Proving the ground-state spin of two spin-1 ions bridged by a radical ligand as the crystal field varies

The cluster has five orbitals and five electrons, with model parameters in eV:
- ions A and B: orbitals d₁ and d₂ at ε = −8.5; U = 6, J = 1
- ligand L: orbital π at ε = −0.5; U = 3
Each atom has Σ εᵢnᵢ + U Σ nᵢ↑nᵢ↓, plus Kanamori's (U − 5J/2)nᵢnⱼ − 2J Sᵢ·Sⱼ + J(c†ᵢ↑c†ᵢ↓cⱼ↓cⱼ↑ + h.c.) for each pair of its orbitals. The hopping −t Σσ (c†ᵢσ cⱼσ + h.c.) has t = 0.2 for A(d₁)–L(π) and B(d₁)–L(π).

Let H(λ) be this Hamiltonian with λ eV added to the levels of A(d₂) and B(d₂). E(S) is the finite model's lowest energy with five electrons and total spin S. Which spin is lowest at each point of 1.5 ≤ λ ≤ 4?

Lower bounds are rounded down (after a tiny safety margin that can shift even round values), intervals where the spin is proved are rounded inwards, and those that contain a crossing outwards. Percentages come from the printed intervals.

Values on a grid prove nothing in between, but each E is a minimum of functions linear in λ, and so is concave. It therefore lies above the chord through any two lower bounds, between their points, and below the straight line ⟨H(λ)⟩ of any one trial state, whose slope is that state's occupation of the raised orbitals. The lower bounds below come from verified Cholesky factorizations (the numbers of multiplets are 75 for S = 1/2 and 24 for S = 3/2; 0.1 s in all), and the lines from the lowest state at each point, rounded upwards.

λ | E(1/2) ≥ | line above E(1/2) | E(3/2) ≥ | line above E(3/2) | other spins ≥
1.5 | −25.5495 | −28.5494 + 2.0001λ | −25.5615 | −28.5614 + 2.0001λ | −25.5001
2 | −24.5495 | −28.5494 + 2.0001λ | −24.5615 | −28.5614 + 2.0001λ | −24.5001
2.5 | −23.5495 | −28.5494 + 2.0001λ | −23.5615 | −28.5614 + 2.0001λ | −23.5001
2.8 | −22.9495 | −28.5494 + 2.0001λ | −22.9615 | −28.5614 + 2.0001λ | −22.9001
2.84 | −22.8761 | −25.8772 + 1.0568λ | −22.8815 | −28.5614 + 2.0001λ | −22.8201
2.85 | −22.8655 | −25.8761 + 1.0565λ | −22.8615 | −28.5614 + 2.0001λ | −22.8001
4 | −22.7618 | −23.0002 + 0.0597λ | −21.6309 | −25.7501 + 1.0299λ | −20.5001

The lines above E(1/2) from λ = 2.85 and 4 meet at λ ≈ 2.8851, at a height of −22.8280. The nearest rival chord, under E(3/2), is at −22.8239 there and clears both ends too, so S = 1/2 on that whole interval. Between λ = 2.84 and 2.85, the chord under E(1/2) minus the line −28.5614 + 2.0001λ above E(3/2) goes from 0.005016 to −0.004385, which gives S = 3/2 from 2.84 up to 2.8453. Between λ = 4 and 2.85, the chord under E(3/2) minus the line −23.0002 + 0.0597λ above E(1/2) goes from 1.1305 to −0.031445, which gives S = 1/2 from 4 down to 2.882. The points were chosen one at a time, each near the middle of a long stretch that was still open. Using every interval's chords and the lines from its two ends, they decide this much:

point added | proved | share of the range left open
1.5 and 4 | S = 3/2 on (1.5, 1.51); S = 1/2 on (3.26, 4) | 70%
2 | S = 3/2 on (1.5, 2.01); S = 1/2 on (3.2, 4) | 48%
2.5 | S = 3/2 on (1.5, 2.5); S = 1/2 on (3.08, 4) | 23%
2.8 | S = 3/2 on (1.5, 2.8); S = 1/2 on (2.93, 4) | 5.2%
2.85 | S = 3/2 on (1.5, 2.836); S = 1/2 on (2.847, 4) | 0.44%
2.84 | S = 3/2 on (1.5, 2.8453); S = 1/2 on (2.846, 4) | 0.028%

The quartet and the doublet cross somewhere in 2.8453 ≤ λ ≤ 2.8460. At λ = 2.85 their lines' slopes are 2.0001 and 1.0565, so raising λ favours the doublet.